Do the singlet and triplet cross? Two As–H σ bonds and one lone pair of arsine with its As–H4 bond stretched to 2.75 Å, and a second shape

Arsine (AsH₃, SMILES [AsH3]), with its As–H4 bond stretched from 1.50 to 2.75 Å. Bond lengths in Å: As–H3 1.50. We keep 6 electrons in 5 localized RHF/def2-SVP orbitals, and freeze the other 30. Filled in the mean field: 1 = σ(As–H3), 2 = sp(As), 3 = σ(As–H4). Empty: 4 = σ*(As–H4), 5 = σ*(As–H3).
H = Σ h_pq E_pq + ½ Σ (pq|rs) (E_pq E_rs − δ_qr E_ps), where E_pq = a†_p↑ a_q↑ + a†_p↓ a_q↓. It is defined by these rounded integrals, in millihartree, with h_pq = h_qp and (pq|rs) = (qp|rs) = (rs|pq). Any others are small, and are set to zero.
h11 = −2261, h22 = −2157, h33 = −1656, h44 = −1652, h55 = −1629, h12 = −168, h13 = −22, h14 = −23, h15 = −57, h23 = −58, h24 = −48, h25 = −103, h34 = −218, h35 = −22, h45 = −10
(11|11) = 579, (11|22) = 311, (11|33) = 236, (11|44) = 268, (11|55) = 491, (22|22) = 491, (22|33) = 251, (22|44) = 302, (22|55) = 337, (33|33) = 379, (33|44) = 359, (33|55) = 235, (44|44) = 371, (44|55) = 267, (55|55) = 466
(12|12) = 16, (13|13) = 7, (14|14) = 12, (15|15) = 121, (23|23) = 21, (24|24) = 42, (25|25) = 41, (34|34) = 137, (35|35) = 7, (45|45) = 12
(11|12) = 28, (11|13) = −4, (11|14) = 3, (11|15) = −83, (11|24) = −3, (11|25) = 61, (11|34) = 72, (11|35) = 11, (11|45) = 4, (22|12) = 5, (22|13) = −2, (22|14) = −2, (22|15) = 62, (22|23) = −3, (22|24) = −4, (22|25) = −13, (22|34) = 94, (22|35) = −2, (22|45) = −7, (33|12) = 6, (33|13) = 9, (33|14) = 10, (33|15) = 22, (33|23) = 19, (33|24) = 28, (33|25) = 5, (33|34) = −74, (33|35) = 4, (33|45) = 10, (44|12) = 10, (44|13) = 5, (44|14) = 6, (44|15) = 32, (44|23) = 10, (44|24) = 16, (44|25) = 8, (44|34) = −43, (44|35) = 2, (44|45) = 5, (55|12) = 13, (55|13) = −4, (55|14) = 2, (55|15) = −72, (55|25) = 36, (55|34) = 71, (55|35) = 8
(12|15) = 11, (12|24) = −2, (12|25) = 22, (12|34) = 6, (13|14) = 9, (13|15) = 4, (13|23) = 5, (13|24) = 7, (13|35) = 6, (13|45) = 8, (14|15) = 2, (14|23) = 7, (14|24) = 9, (14|35) = 7, (14|45) = 10, (15|24) = 2, (15|25) = −12, (15|34) = 17, (15|35) = −4, (23|24) = 29, (23|25) = −3, (23|35) = 4, (23|45) = 6, (24|25) = −5, (24|34) = −6, (24|35) = 6, (24|45) = 9, (25|34) = 5, (25|35) = 3, (25|45) = 2, (34|35) = 3, (34|45) = −4, (35|45) = 9

H′ is for the same electrons at another shape. Arsine (AsH₃, SMILES [AsH3]), with its As–H4 bond stretched from 1.50 to 3.30 Å. Bond lengths in Å: As–H3 1.50. The orbitals are named as before.
H′ has the same form, plus the constant −156 for the change in the energy of the nuclei and frozen electrons:
h11 = −2236, h22 = −2137, h33 = −1512, h44 = −1597, h55 = −1603, h12 = −168, h13 = −9, h14 = −16, h15 = −53, h23 = −35, h24 = −36, h25 = −103, h34 = −257, h35 = −15, h45 = −8
(11|11) = 580, (11|22) = 311, (11|33) = 218, (11|44) = 258, (11|55) = 492, (22|22) = 490, (22|33) = 234, (22|44) = 292, (22|55) = 337, (33|33) = 345, (33|44) = 331, (33|55) = 216, (44|44) = 346, (44|55) = 257, (55|55) = 467
(12|12) = 16, (13|13) = 7, (14|14) = 12, (15|15) = 121, (23|23) = 22, (24|24) = 42, (25|25) = 41, (34|34) = 147, (35|35) = 7, (45|45) = 12
(11|12) = 28, (11|13) = −4, (11|14) = 2, (11|15) = −83, (11|24) = −2, (11|25) = 61, (11|34) = 82, (11|35) = 8, (11|45) = 2, (22|12) = 5, (22|13) = −2, (22|15) = 63, (22|23) = −4, (22|24) = −3, (22|25) = −13, (22|34) = 104, (22|45) = −5, (33|12) = 6, (33|13) = 6, (33|14) = 7, (33|15) = 19, (33|23) = 14, (33|24) = 21, (33|25) = 5, (33|34) = −77, (33|35) = 2, (33|45) = 7, (44|12) = 10, (44|13) = 3, (44|14) = 4, (44|15) = 30, (44|23) = 8, (44|24) = 12, (44|25) = 8, (44|34) = −36, (44|45) = 4, (55|12) = 13, (55|13) = −4, (55|15) = −73, (55|25) = 36, (55|34) = 81, (55|35) = 6
(12|15) = 11, (12|25) = 22, (12|34) = 6, (13|14) = 9, (13|15) = 3, (13|23) = 5, (13|24) = 7, (13|35) = 5, (13|45) = 8, (14|23) = 7, (14|24) = 10, (14|35) = 7, (14|45) = 10, (15|25) = −12, (15|34) = 18, (15|35) = −3, (23|24) = 30, (23|25) = −2, (23|35) = 4, (23|45) = 6, (24|25) = −3, (24|34) = −5, (24|35) = 6, (24|45) = 9, (25|34) = 5, (25|35) = 2, (34|35) = 3, (34|45) = −3, (35|45) = 8

Do the lowest singlet and triplet levels change places between the two shapes? Prove the answer. The answer is for these Hamiltonians, not the real molecule. The exact low levels and their states were computed first, by diagonalization. No proof relies on them, but they were used to pose the problem, and help to choose where to start. A ket such as |22ud0⟩ is the normalized, spin-adapted configuration with those occupations n1, n2, …, where u and d are single electrons that raise and lower the running spin by ½ (Condon–Shortley phases, creators in orbital order). Numbers are shown rounded, so 0.00 need not be exactly zero, and bounds are rounded outwards. Any number whose inputs aren't all shown comes from unrounded values, and a list of the lowest or largest may stop within a tie.

Setting up
¹E₁ ≤ ¹E₂ ≤ … are the levels of H on the 50 singlet configurations of 6 electrons.
Measure energies from ⟨22200|H|22200⟩ = 2h11 + 2h22 + 2h33 + (11|11) + (22|22) + (33|33) + 4(11|22) + 4(11|33) + 4(22|33) − 2(12|12) − 2(13|13) − 2(23|23) = −2·2261 − 2·2157 − 2·1656 + 579 + 491 + 379 + 4·311 + 4·236 + 4·251 − 2·16 − 2·7 − 2·21 = −7595. The mean field of |22200⟩, F_pq = h_pq + Σ_r n_r [(pq|rr) − ½(pr|rq)], has F11 = −611, F22 = −579, F33 = −331, F44 = 15, F55 = 328, F12 = −128, F13 = −21 and F23 = −42, with the rest at most 4 in size.
The lowest diagonal energies:
  |22200⟩ at 0
  ⟨22ud0|H|22ud0⟩ = F44 − F33 − (33|44) + 2(34|34) = 15 + 331 − 359 + 2·137 = 261 (σ(As–H4) → σ*(As–H4))
  |22020⟩ at 280
³E₁ ≤ ³E₂ ≤ … are the levels of H on the 45 triplet configurations of 6 electrons.
The lowest diagonal energies:
  ⟨22uu0|H|22uu0⟩ = F44 − F33 − (33|44) = 15 + 331 − 359 = −13
  |2u2u0⟩ at 292, |u22u0⟩ at 358, |2uu20⟩ at 398
¹E′₁ ≤ ¹E′₂ ≤ … are the levels of H′ on the 50 singlet configurations of 6 electrons. In the working for a level of H′, every H and integral refers to H′. The mean field of |22200⟩ in H′ has F11 = −621, F22 = −595, F33 = −292, F44 = −36, F55 = 318, F12 = −128, F13 = −11 and F23 = −25, with the rest at most 2 in size.
The lowest diagonal energies:
  |22200⟩ at 46
  ⟨22020|H′|22020⟩ = 46 + 2F44 − 2F33 + (33|33) + (44|44) − 4(33|44) + 2(34|34) = 46 − 2·36 + 2·292 + 345 + 346 − 4·331 + 2·147 = 219 (σ(As–H4)² → σ*(As–H4)²)
  |22ud0⟩ at 265, |2u2d0⟩ at 397, |u22d0⟩ at 397
³E′₁ ≤ ³E′₂ ≤ … are the levels of H′ on the 45 triplet configurations of 6 electrons.
The lowest diagonal energies:
  ⟨22uu0|H′|22uu0⟩ = 46 + F44 − F33 − (33|44) = 46 − 36 + 292 − 331 = −29 (σ(As–H4) → σ*(As–H4))
  |2u2u0⟩ at 313, |2uu20⟩ at 362, |u22u0⟩ at 373, |u2u20⟩ at 425

Second-order estimates
A configuration with coupling r that lies Δ higher should lower a state by the gain √(Δ²/4 + r²) − Δ/2 ≈ r²/Δ. Summed gains steer the work but prove nothing:
  ¹E₁ from |22200⟩: 0 − 56 for |22020⟩ (r = 137, Δ = 280) − 12 for |02202⟩ (r = 121, Δ = 1201) − 5.5 for the rest = −73.5
  ³E₁ from |22uu0⟩: −13 − 12 for |02uu2⟩ (r = 121, Δ = 1201) − 3.3 for |2u2u0⟩ (r = 32, Δ = 305) − 4.0 for the rest = −32
  ¹E′₁ from |22200⟩: 46 − 84 for |22020⟩ (r = 147, Δ = 173) − 12 for |02202⟩ (r = 121, Δ = 1199) − 5.9 for the rest = −56
  ³E′₁ from |22uu0⟩: −29 − 12 for |02uu2⟩ (r = 121, Δ = 1201) − 1.1 for |20uu2⟩ (r = 41, Δ = 1498) − 2.9 for the rest = −45

So try to prove ³E₁ − ¹E₁ > 0, which takes a lower bound on ³E₁ and an upper bound on ¹E₁.

A trial state for ¹E₁
Let ψ be the normalized lowest state in a trial space of selected configurations, with the mean μ (an upper bound), the residual r = (H − μ)ψ and the variance σ² = |r|². Select |22200⟩. Then μ = 0.0 and σ² = 38700. Each addition cancels its share of σ², but brings new residuals.
Candidates to add:
  |22020⟩ (σ(As–H4)² → σ*(As–H4)²): r = 137, Δ = 280, gain 56, share 48%
  |20220⟩: r = 42, Δ = 926, gain 1.9, share 5%
  |20202⟩: r = 41, Δ = 1505, gain 1.1, share 4%
  |02202⟩ (σ(As–H3)² → σ*(As–H3)²): r = 121, Δ = 1201, gain 12, share 38%
This step's goal is to bring the upper bound on ¹E₁ below −59.2. Steps of one configuration were tried first, but the best falls short of that. Add |22020⟩ and |02202⟩, the best two of these for μ. Then μ = −65.8 and σ² = 8830.

A lower bound on ³E₁
The bootstrap bounds an operator from below by writing it, at fixed electron number and spin, as a constant plus spin-summed squares |O|² = O†O of combinations of aa, a†a† or a†a (the P, Q and G conditions). Its certificates are checked exactly but not printed. The bootstrap of H itself gives ³E₁ ≥ −36.1. Below, S_pq = ½ a†_p σ a_q is a spin density. In |22uu0⟩ the squares add up to 23.1, with 7 from densities, 9 from spin densities, 5 from hole pairs and the rest from electron pairs. That includes 8.0 from 399|S_15 + 0.4S_25 + 0.4S_55 − 0.3S_21 − 0.1S_51 + …|² and 5.6 from 125|E_15 − 0.7E_25 − 0.3E_21 + 0.13E_51 + …|².

Hence ³E₁ − ¹E₁ ≥ −36.1 + 65.8 = 29.7, which is above 0. At the first shape the singlet is lower.

So try to prove ³E′₁ − ¹E′₁ > 0, which takes a lower bound on ³E′₁ and an upper bound on ¹E′₁.

A trial state for ¹E′₁
Select |22200⟩. Then μ = 46.0 and σ² = 41600.
Candidates to add:
  |22020⟩: r = 147, Δ = 173, gain 84, share 52%
  |20220⟩: r = 42, Δ = 870, gain 2.0, share 4%
  |02202⟩ (σ(As–H3)² → σ*(As–H3)²): r = 121, Δ = 1199, gain 12, share 35%
This step's goal is to bring the upper bound on ¹E′₁ below −52.3. Steps of up to three configurations were tried, but the best of each size falls short of that, so settle for a smaller one. Add |22020⟩, the best one of these for μ. Then μ = −38.06 and σ² = 19600. Instead, |20220⟩ gives μ = 44.0, σ² = 39300; |02202⟩ gives μ = 33.9, σ² = 27500.
Candidates to add:
  |22ud0⟩: r = −0.496·56.6 − 0.87·1.4 = −29, Δ = 303, gain 2.8, share 4%
  |2ud20⟩: r = 0.496·25.5 + 0.87·7.1 = 18.8, Δ = 444, gain 0.79, share 2%
  |20202⟩: r = 0.868·41 = 35.6, Δ = 1601, gain 0.79, share 6%
  |02202⟩: r = 0.87·121 = 105, Δ = 1283, gain 8.5, share 56%
  |02022⟩ (σ(As–H3)² σ(As–H4)² → σ*(As–H4)² σ*(As–H3)²): r = −0.496·121 = −60, Δ = 1460, gain 2.5, share 18%
This step's goal is to bring the upper bound on ¹E′₁ below −52.4. Steps of fewer configurations were tried first, but the best of each size falls short of that. Add |22ud0⟩, |02202⟩ and |02022⟩, the best three of these for μ. Then μ = −52.87 and σ² = 4780. Choosing by share gives μ = −50.9, σ² = 4760.

A lower bound on ³E′₁
The bootstrap of H′ itself gives ³E′₁ ≥ −47.7. In |22uu0⟩ the squares add up to 18.7, with 4 from densities, 9 from spin densities, 3 from hole pairs and the rest from electron pairs. That includes 8.5 from 478|S_15 + 0.3S_25 + 0.3S_55 + 0.2S_11 − 0.1S_51 + …|² and 3.6 from 90|E_15 − 0.7E_25 − 0.5E_21 − 0.2(n1 − 2) + 0.13E_51 + …|².

Hence ³E′₁ − ¹E′₁ ≥ −47.7 + 52.8 = 5.1, which is above 0. At the second shape the singlet is lower. So their order is the same at both shapes, which proves nothing in between.